Lower bounds from smaller clusters, for charges (−1, −1, +2, −1) of masses (3, 3, 1, 1)

Four point charges move in continuous three-dimensional space, with H = Σ pᵢ²/2mᵢ + Σᵢ<ⱼ qᵢqⱼ/rᵢⱼ and ħ = 1. Particles 1 to 4 have charges −1, −1, +2, −1 and masses 3, 3, 1, 1. E is the bottom of the spectrum, at zero total momentum, with identical particles symmetric in space. Labels such as 13 name groups of particles. Bound E by splitting H.

Bounds are rounded outwards (lower ones down, upper ones up). Gaps, and percentages of them, come from the printed numbers.

If H is split into pieces, E is at least the sum of their ground energies. An attraction −g/r with kinetic energy νk²/2, where the momentum k is conjugate to the separation, has the ground energy −g²/(2ν). An isolated pair has ν = 1/mᵢ + 1/mⱼ:
attracting pairs | g | ν | energy alone
13, 23 | 2 | 4/3 | −1.5
34 | 2 | 2 | −1

Drop the repulsions (12, 14, 24) and divide each particle's kinetic energy equally among its attractions. Rounded down, the pairs get ν₁₃ = ν₂₃ = 2/3; ν₃₄ = 4/3, so E ≥ −½[2 × 4/(2/3) + 4/(4/3)] = −7.5000. Better, particle 3 gives 0.5 to 13 and 0.5 to 23. Then ν₁₃ = ν₂₃ = 5/6; ν₃₄ = 1, and E ≥ −½[2 × 4/(5/6) + 4/1] = −6.8000.

At zero total momentum p₁ can be eliminated, and any combination Σcₙpₙ with cⱼ − cᵢ = 1 (and c₁ = 0) is conjugate to the separation of i and j. A semidefinite program picks
k₁₃ = 0.56p₂ + p₃ + 0.555p₄, ν₁₃ = 1.062
k₂₃ = −0.56p₂ + 0.44p₃ − 0.005p₄, ν₂₃ = 1.062
k₃₄ = −0.202p₃ + 0.798p₄, ν₃₄ = 1.578
To three decimals, Σνk² is 0.666p₂² + 1.332p₃² + 1.332p₄² + 0.666p₂·p₃ + 0.666p₂·p₄ + 0.665p₃·p₄, and twice the kinetic energy is 0.667p₂² + 1.333p₃² + 1.333p₄² + 0.667p₂·p₃ + 0.667p₂·p₄ + 0.667p₃·p₄. Unrounded, the latter minus the former is positive semidefinite. So E ≥ −½[2 × 4/1.062 + 4/1.578] ≥ −5.0340.

A triple can also keep part of a repulsion. Each takes a positive part of the kinetic form, which fixes its three ν (rounded here, with their shares of the isolated values; the rest of each is spent in triples that lack that pair). Its energy is at least inf (hφ)/φ for its Hamiltonian h and any φ > 0 (Barta). Here log φ is a polynomial of 255 terms in compactified distances, and Bernstein expansions verify the infimum. With optimized shares:
123: potential −1.3/r₁₃ − 1.3/r₂₃ + 1/r₁₂, with ν₁₃ = 0.8241 (62%), ν₂₃ = 0.8241 (62%), ν₁₂ = 0.2120 (32%). Its pair 13 alone would have −1.025, and the triple is above −1.33110.
134 (and likewise 234): potential −0.7/r₁₃ − 1/r₃₄ + 1/r₁₄, with ν₁₃ = 0.4666 (35%), ν₃₄ = 0.9504 (48%), ν₁₄ = 0.3128 (23%). Its pair 34 alone would have −0.5261, and the triple is above −0.53144.
So E ≥ −1.33110 − 2 × 0.53144 ≥ −2.3940.

From above, the separately calculated fragments 123 + 4 give E ≤ −2.3148, which 200 correlated Gaussians don't improve. Relative to that energy:
pieces | E ≥ | gap | seconds
pairs, equal shares | −7.5000 | 224% | –
pairs, tuned shares | −6.8000 | 194% | –
pairs, mixed momenta | −5.0340 | 117% | 0.03
triples | −2.3940 | 3.4% | 52
Thus −2.3940 ≤ E ≤ −2.3148, from the row for triples. Triples close 97% of the gap that pairs leave.

The rest is uncertified. The triples' own trial energies add up to −2.3799, so up to about 18% of their gap comes from bounding them, and the rest from the splitting. With the repulsions dropped, the best triples would give about −4.92. The last column is the loss, relative to |E|, of the best splitting without that triple and its copies.
triple | loss without it
123 | 53%
134 (×2) | 56%